Testing ten moments of two boson modes

The a are boson annihilation operators. Does any state have these means?
  (a) ⟨a₂⟩ = −0.12, ⟨a₂²⟩ = −0.16, ⟨a₁a₂⟩ = −0.24, ⟨a₁a₂²⟩ = 0, ⟨a₁a₂³⟩ = 0, ⟨a₁†a₁⟩ = 1.04, ⟨a₂†a₂⟩ = 0.56, ⟨a₂†a₂²⟩ = 0.08, ⟨a₂†²a₂²⟩ = 0.16, ⟨a₁†a₂†a₁a₂⟩ = 0.36
  (b) ⟨a₂⟩ = 0.1, ⟨a₂²⟩ = −0.7, ⟨a₁a₂⟩ = 0.95, ⟨a₁a₂²⟩ = −0.2, ⟨a₁a₂³⟩ = −0.8, ⟨a₁†a₁⟩ = 0.5, ⟨a₂†a₂⟩ = 0.8, ⟨a₂†a₂²⟩ = −0.6, ⟨a₂†²a₂²⟩ = 0.8, ⟨a₁†a₂†a₁a₂⟩ = 0.35
  (c) ⟨a₂⟩ = 0.08, ⟨a₂²⟩ = 0.52, ⟨a₁a₂⟩ = 0.64, ⟨a₁a₂²⟩ = −0.1, ⟨a₁a₂³⟩ = −0.1, ⟨a₁†a₁⟩ = 0.56, ⟨a₂†a₂⟩ = 1.24, ⟨a₂†a₂²⟩ = −0.76, ⟨a₂†²a₂²⟩ = 0.84, ⟨a₁†a₂†a₁a₂⟩ = 0.46
  (d) ⟨a₂⟩ = −0.1, ⟨a₂²⟩ = −0.6, ⟨a₁a₂⟩ = 0.7, ⟨a₁a₂²⟩ = −1.3, ⟨a₁a₂³⟩ = 0.4, ⟨a₁†a₁⟩ = 0.1, ⟨a₂†a₂⟩ = 1.4, ⟨a₂†a₂²⟩ = 0.4, ⟨a₂†²a₂²⟩ = 1.4, ⟨a₁†a₂†a₁a₂⟩ = 0.3

(a) For A = x₁ + x₂·a₂ + x₃·a₁†a₂† + x₄·a₂² with real x, every state has ⟨A†A⟩ = xᵀMx ≥ 0. Here Mᵢⱼ is the real part of ⟨Oᵢ†Oⱼ⟩, for the operators O in A. The given means are real, so the adjoint of each operator has the same mean:
  M₁₁ = 1; M₁₂ = ⟨a₂⟩; M₁₃ = ⟨a₁a₂⟩; M₁₄ = ⟨a₂²⟩
  M₂₂ = ⟨a₂†a₂⟩; M₂₃ = ⟨a₁a₂²⟩; M₂₄ = ⟨a₂†a₂²⟩
  M₃₃ = 1 + ⟨a₁†a₁⟩ + ⟨a₂†a₂⟩ + ⟨a₁†a₂†a₁a₂⟩; M₃₄ = ⟨a₁a₂³⟩
  M₄₄ = ⟨a₂†²a₂²⟩
With the given numbers, M = [[1, −0.12, −0.24, −0.16], [−0.12, 0.56, 0, 0.08], [−0.24, 0, 2.96, 0], [−0.16, 0.08, 0, 0.16]]. No principal 2 × 2 minor is negative. Completing squares,
  25xᵀMx = (2/37)(−3x₁ + 37x₃)² + (−2x₁ + x₂ + 2x₄)² + (1/13)(−x₁ + 13x₂)² + (9830/481)x₁².

No square has a negative coefficient, which proves nothing by itself. But the means are those of (−2 − a₁† + a₂† + 3a₁†a₂† + 2a₁†² + a₂†²)|0⟩, of squared norm 25.

(b) With the given numbers, M = [[1, 0.1, 0.95, −0.7], [0.1, 0.8, −0.2, −0.6], [0.95, −0.2, 2.65, −0.8], [−0.7, −0.6, −0.8, 0.8]]. Completing squares,
  20xᵀMx = (1/4)(x₁ + 8x₂ − 2x₃ − 6x₄)² + (1/28)(−25x₁ − 38x₃ + 14x₄)² + (1/21)(−101x₁ + 3x₃)² − (1465/3)x₁².

The squared forms are independent, so a negative coefficient makes xᵀMx negative for some x, and no state has these means. For example, A = 1 + 2a₂ + a₁†a₂† + 3a₂² demands 2 + 4⟨a₂⟩ + 2⟨a₁a₂⟩ + ⟨a₁†a₁⟩ + 6⟨a₂²⟩ + 5⟨a₂†a₂⟩ + 4⟨a₁a₂²⟩ + 12⟨a₂†a₂²⟩ + 6⟨a₁a₂³⟩ + ⟨a₁†a₂†a₁a₂⟩ + 9⟨a₂†²a₂²⟩ ≥ 0, but 2 + 4·0.1 + 2·0.95 + 0.5 + 6·(−0.7) + 5·0.8 + 4·(−0.2) + 12·(−0.6) + 6·(−0.8) + 0.35 + 9·0.8 = −0.65.

(c) With the given numbers, M = [[1, 0.08, 0.64, 0.52], [0.08, 1.24, −0.1, −0.76], [0.64, −0.1, 3.26, −0.1], [0.52, −0.76, −0.1, 0.84]]. Completing squares,
  50xᵀMx = (2/25)(25x₁ + 2x₂ + 16x₃ + 13x₄)² + (3/12850)(514x₂ − 63x₃ − 334x₄)² + (2/80441)(−3412x₃ + 313x₄)² − (92557/626)x₃².

No state has these means: A = 3 − 3a₂ − a₁†a₂† − 4a₂² demands 10 − 18⟨a₂⟩ − 6⟨a₁a₂⟩ + ⟨a₁†a₁⟩ − 24⟨a₂²⟩ + 10⟨a₂†a₂⟩ + 6⟨a₁a₂²⟩ + 24⟨a₂†a₂²⟩ + 8⟨a₁a₂³⟩ + ⟨a₁†a₂†a₁a₂⟩ + 16⟨a₂†²a₂²⟩ ≥ 0, but 10 − 18·0.08 − 6·0.64 + 0.56 − 24·0.52 + 10·1.24 + 6·(−0.1) + 24·(−0.76) + 8·(−0.1) + 0.46 + 16·0.84 = −0.54.

(d) With the given numbers, M = [[1, −0.1, 0.7, −0.6], [−0.1, 1.4, −1.3, 0.4], [0.7, −1.3, 2.8, 0.4], [−0.6, 0.4, 0.4, 1.4]]. Completing squares,
  10xᵀMx = (2/7)(−3x₁ + 2x₂ + 2x₃ + 7x₄)² + (1/364)(52x₁ + 5x₂ + 61x₃)² + (19/1820)(35x₂ − 41x₃)² − (32/35)x₃².

No state has these means: A = 4 − 3a₂ − 3a₁†a₂† + 3a₂² demands 25 − 24⟨a₂⟩ − 24⟨a₁a₂⟩ + 9⟨a₁†a₁⟩ + 24⟨a₂²⟩ + 18⟨a₂†a₂⟩ + 18⟨a₁a₂²⟩ − 18⟨a₂†a₂²⟩ − 18⟨a₁a₂³⟩ + 9⟨a₁†a₂†a₁a₂⟩ + 9⟨a₂†²a₂²⟩ ≥ 0, but 25 − 24·(−0.1) − 24·0.7 + 9·0.1 + 24·(−0.6) + 18·1.4 + 18·(−1.3) − 18·0.4 − 18·0.4 + 9·0.3 + 9·1.4 = −0.2.